A moment bootstrap for the site-dependent Hubbard model on the square lattice with flux π at n = 1

Spin-½ electrons move on an infinite two-dimensional lattice with sites A, B, C and D in each cell. Each cell's bonds, with the far end's cell offset in brackets, are A–B, A–C, C–D, B–A(1,0), D–C(1,0), C–A(0,1), with t = 1; B–D, D–B(0,1), with t = −1. Each site has four bonds.

  H = −Σ_bonds t T_ij + Σ_sites (U/2) q_i²,

with T_ij = Σ_σ (c†_iσ c_jσ + h.c.) and q_i = n_i − 1. Here U = 12 on A and D; U = −2 on B and C. There is n = 1 electron per site, and e is the ground-state energy per site. Which families of operators raise the lower bound on e most?

Bounds on e are rounded outwards (lower ones down, upper ones up). Gaps and percentages come from the rounded bounds.

For any operators O_a, the matrix ⟨O_a† O_b⟩ is positive semidefinite. The expectation values (moments) of a ground state averaged over the symmetries of H, particle–hole included, obey this. So the least energy of all symmetric moments that do, and that have the given density, is a lower bound, which a sum of squares certifies. Symmetries may change signs of c, so within a type a hopping on a bond of opposite t counts with a minus sign. Sites are named by position, so B10 is site B of cell (1,0). The equations of motion
  [c↑(A11), H] = −[c↑(B01) + c↑(C10) + c↑(B11) + c↑(C11)] + 12(n↓(A11) − ½) c↑(A11),
  [c↑(B01), H] = [c↑(D00) + c↑(D01)] − [c↑(A01) + c↑(A11)] − 2(n↓(B01) − ½) c↑(B01)
suggest which O to try.

Positive density matrices on single bonds, kept throughout, give e ≥ −2.9408. At that optimum the amplitudes g = ⟨c†_i↑ c_j↑⟩ around site A have Σg² = 4 × 0.4772² ≈ 0.911, above Pauli's limit ⟨n↑⟩(1 − ⟨n↑⟩) = 0.500 × 0.500 ≈ 0.250. Operators are taken from windows: those of radius 0 to 3, counted in bonds, around the sites A00 B00 C00 hold 3, 10, 21 and 36 sites. Taking as O every c_i and c†_i in the largest window gives −1.8821. That optimum has Σg² = 4 × 0.241² ≈ 0.232. The site is empty, spin up, spin down or doubly occupied with probabilities 0.053, 0.447, 0.447 and 0.053, for which Cauchy–Schwarz allows 0.447(√0.053 + √0.053)² ≈ 0.095, so no state has these moments. Adding b_iσ = (2n_i,−σ − 1)c_iσ gives −1.3795. With windows of radius 0, 1, 2 and 3 this bound is −1.9456, −1.4076, −1.3816 and −1.3795.

Upper bounds come from trial states. Uncorrelated sites, filled at random so as to minimize just the on-site terms, have energy −0.5. A BCS state (on-site pair amplitudes up to 0.08, local spins up to 0.39, hardly any net spin, densities that differ by up to 0.41 on equivalent sites) gives e ≤ −0.8994. Separate strips holding 7/8 of the bonds, in matrix-product states of bond dimension 120, give e ≤ −1.0714. A gap is the distance from a lower bound to −1.0714, relative to the energy −0.5 + 1.0714 = 0.5714 gained over the uncorrelated sites.

Each round now tries every remaining family and keeps the best. One-site operators fill the window of radius 2, and the others that of radius 1, which has 12 bonds. Here a pair i, j is a bond; a triple i, j, k is any three connected sites; l is two bonds from i; S is the spin. Adjoints and all spin components are included. The 4-site ρ is the density matrix of the sites A00 B00 C00 D00. A ground state also has ⟨[H, O]⟩ = 0, which is tried for number-conserving O of low degree whose equation needs no new moments. Trials above a size limit were skipped. Each entry is the rise of the rounded lower bound, in percent of the distance 0.3081 from −1.3795 to the upper bound, and 0 stands for anything under 0.05.
family | new moments at first | round 1 | round 2 | round 3 | round 4 | round 5 | round 6
{n_i, n_i², S_i, c†_i c_j} | 127 | 0 | 0 | 0 | 0 | 0 | 0
{c_i c_i, c_i c_j} | 46 | 0 | 0 | 0 | 0 | 0 | 0
q_i c_j | 89 | 20.9 | 0.2 | 0.4 | 0.5 | kept | kept
S_i c_j | 104 | 45.1 | kept | kept | kept | kept | kept
c†_i c_j c_j | 89 | 10.1 | 0 | 0.2 | 0.4 | 1.1 | kept
S_i b_j | 104 | 25.8 | 0.1 | 1.0 | kept | kept | kept
c†_i c_j c_k | 1160 | 6.4 | 0.4 | not tried | not tried | not tried | not tried
c_i c_j c_k | 168 | 0 | 0 | 0 | 0 | 0 | 0
q_i c_l | 164 | 0.2 | 0 | 0 | 0.1 | 0.3 | 0.2
S_i c_l | 215 | 2.5 | 0.5 | kept | kept | kept | kept
S_i S_l | 78 | 0 | 0 | 0 | 0 | 0 | 0
4-site ρ | 152 | 14.1 | 0 | 0 | 0 | 0.1 | 0
⟨[H, O]⟩ = 0 | 0 | 0 | 0 | 0 | 0 | 0 | 0.2
Once S_i c_l is in, the gain from S_i b_j grows from 0.1% to 1.0%. Once q_i c_j is in, the gain from c†_i c_j c_j grows from 0.4% to 1.1%. Most of what S_i b_j offered in round 1 is also supplied by S_i c_j. Most of what q_i c_j offered in round 1 is also supplied by S_i c_j.

In the ladder each row adds to those above it. The last columns are some uncertified means at one optimum. Sums and limits use their unrounded values.
added | moments | largest matrix | seconds for this solve alone | lower bound | gap | q_i² on A and D | q_i² on B and C | T_ij | S_i·S_j | Σg² | its Cauchy–Schwarz limit
bonds only | 8 | 4 | <0.1 | −2.9408 | 327% | 0.351 | 0.351 | 1.909 | −0.487 | 0.911 | 0.228
c_i | 17 | 36 | <0.1 | −1.8821 | 142% | 0.106 | 0.548 | 0.963 | −0.326 | 0.232 | 0.095
b_i | 44 | 72 | <0.1 | −1.3795 | 54% | 0.160 | 0.840 | 0.719 | −0.001 | 0.129 | 0.134
S_i c_j | 148 | 96 | 0.2 | −1.2406 | 30% | 0.182 | 0.616 | 0.740 | −0.079 | 0.137 | 0.149
S_i c_l | 427 | 130 | 0.6 | −1.2392 | 29% | 0.181 | 0.623 | 0.736 | −0.082 | 0.135 | 0.148
S_i b_j | 673 | 154 | 1 | −1.2361 | 29% | 0.181 | 0.624 | 0.734 | −0.085 | 0.135 | 0.148
q_i c_j | 864 | 178 | 2 | −1.2345 | 29% | 0.182 | 0.619 | 0.736 | −0.089 | 0.135 | 0.149
c†_i c_j c_j | 1085 | 202 | 3 | −1.2310 | 28% | 0.182 | 0.612 | 0.736 | −0.090 | 0.135 | 0.149
⟨[H, O]⟩ = 0 | 1085 | 202 | 3 | −1.2303 | 28% | 0.187 | 0.607 | 0.744 | −0.090 | 0.139 | 0.152
A spin with four neighbours has Σ_j S_i·S_j ≥ −1.5. In the row 'bonds only', site A holds a spin with probability 0.650, which allows −0.975, yet the sum is −1.947. The later rows respect this to 0.01 at that site.

From the bound −1.2303 after round 6, leaving out b_i costs 0.0994; c_i costs 0.0767; S_i c_j costs 0.0130; S_i c_l costs 0.0049; S_i b_j costs 0.0042; c†_i c_j c_j costs 0.0041; q_i c_j costs 0.0031; ⟨[H, O]⟩ = 0 costs 0.0007.

The gap 0.1589 of the best bound splits among the terms of H by the difference of their uncertified means (each T as on the first bond of its type):
term | coefficient per site | mean in the bound | in the best trial state | part of the gap
q_i² on A and D | 3 | 0.1873 | 0.1744 | −0.039
q_i² on B and C | −0.5 | 0.6068 | 0.5538 | 0.027
T_ij | −2 | 0.7443 | 0.6589 | 0.171

Result: −1.2303 ≤ e ≤ −1.0714, a gap of 28%. The best mean-field energy found, −0.8994, is too high by 0.1720 to 0.3309.